Squares of spin sums for a Heisenberg magnet on a ring of seven sites

Site i has spin sᵢ and spin vector Sᵢ (ħ = 1). Enclose the lowest eigenvalue E₀ of
  H = 5S₁·S₂ + 3S₁·S₇ + 3S₂·S₃ + 5S₃·S₄ + 5S₄·S₅ + 5S₅·S₆ + 5S₆·S₇, with all spins 2

Bounds are rounded outwards (lower ones down, upper ones up). Percentages come from the rounded numbers as printed, and those for product states are rounded up.

Each Sᵢ² is a number, so any diagonal may be added to the matrix of couplings. The diagonal (7, 7, 7, 10, 9, 9, 8) makes it positive semidefinite:
  2H + 7S₁² + 7S₂² + 7S₃² + 10S₄² + 9S₅² + 9S₆² + 8S₇² = (5/2)(S₃ + 2S₄ + S₅)² + (1/7)(7S₁ + 5S₂ + 3S₇)² + (3/56)(8S₂ + 7S₃ − 5S₇)² + (5/24)(3S₃ − 4S₅ + 3S₇)² + (1/14)(5S₅ + 10S₆ + 7S₇)² + (1/91)(10S₅ + 13S₆)² + (11/39)S₅².
So E₀ ≥ −[7·6 + 7·6 + 7·6 + 10·6 + 9·6 + 9·6 + 8·6]/2 = −171. Not every square can vanish:
  (S₃ + 2S₄ + S₅)² ≥ 4. With A = S₃ + S₅ and B = S₄ it equals 2(A + B)² − A² + 2B², which is least when A + B, A and B have the spins 1, 3 and 2.
  (3S₃ − 4S₅ + 3S₇)² ≥ 54. With A = S₃ + S₇ and B = S₅ it equals −12(A + B)² + 21A² + 28B², which is least when the spins are 4, 2 and 2.
  (10S₅ + 13S₆)² ≥ 54. With A = S₅ and B = S₆ it equals 130(A + B)² − 30A² + 39B², which is least when the spins are 0, 2 and 2.
  S₅² ≥ 6, as its spin is at least 2.
This adds [(5/2)·4 + (5/24)·54 + (1/91)·54 + (11/39)·6]/2, and E₀ ≥ −8917/56 ≥ −159.2322.

For an upper bound, take coherent spins in a plane, with sites 1 to 7 at 0°, 180°, 330°, 120°, 270°, 60°, 210°. Each bond gives its coupling times sᵢsⱼ times a cosine. Leaving out any zeros, ⟨H⟩ = 20·(−1) + 12·(−√3/2) + 12·(−√3/2) + 20·(−√3/2) + 20·(−√3/2) + 20·(−√3/2) + 20·(−√3/2) = −20 − 52√3 ≤ −110.0666. For classical vectors of lengths sᵢ the same identity gives H ≥ −114, so no product state is more than 3.6% deeper.

To do better, take the state with
  S₃ + S₅ + S₇ (spin 6) and S₄ + S₆ (spin 4) coupled to spin 2 up, with scalar product −28 and ⟨S₃ᶻ⟩ = ⟨S₅ᶻ⟩ = ⟨S₇ᶻ⟩ = 14/9, ⟨S₄ᶻ⟩ = ⟨S₆ᶻ⟩ = −4/3
  the singlet S₁·S₂ = −6
In a group of sites at its largest spin p, Sᵢ acts as sᵢ/p times the group's spin, and an inner bond gives sᵢsⱼ. The moments follow from a rule: if spins p and q are coupled to total spin S with Sᶻ = S, the first has the mean z component [S(S+1) + p(p+1) − q(q+1)]/(2S + 2). A bond between separate factors of the state gives ⟨Sᵢᶻ⟩⟨Sⱼᶻ⟩. This gives ⟨H⟩ = 5·(−6) + 5·(−14/3) + 5·(−14/3) + 5·(−14/3) + 5·(−14/3) = −370/3 ≤ −123.3333.

Hence −159.2322 ≤ E₀ ≤ −123.3333, a gap of 29% of the trial energy's depth below the spectrum's mean (at 0).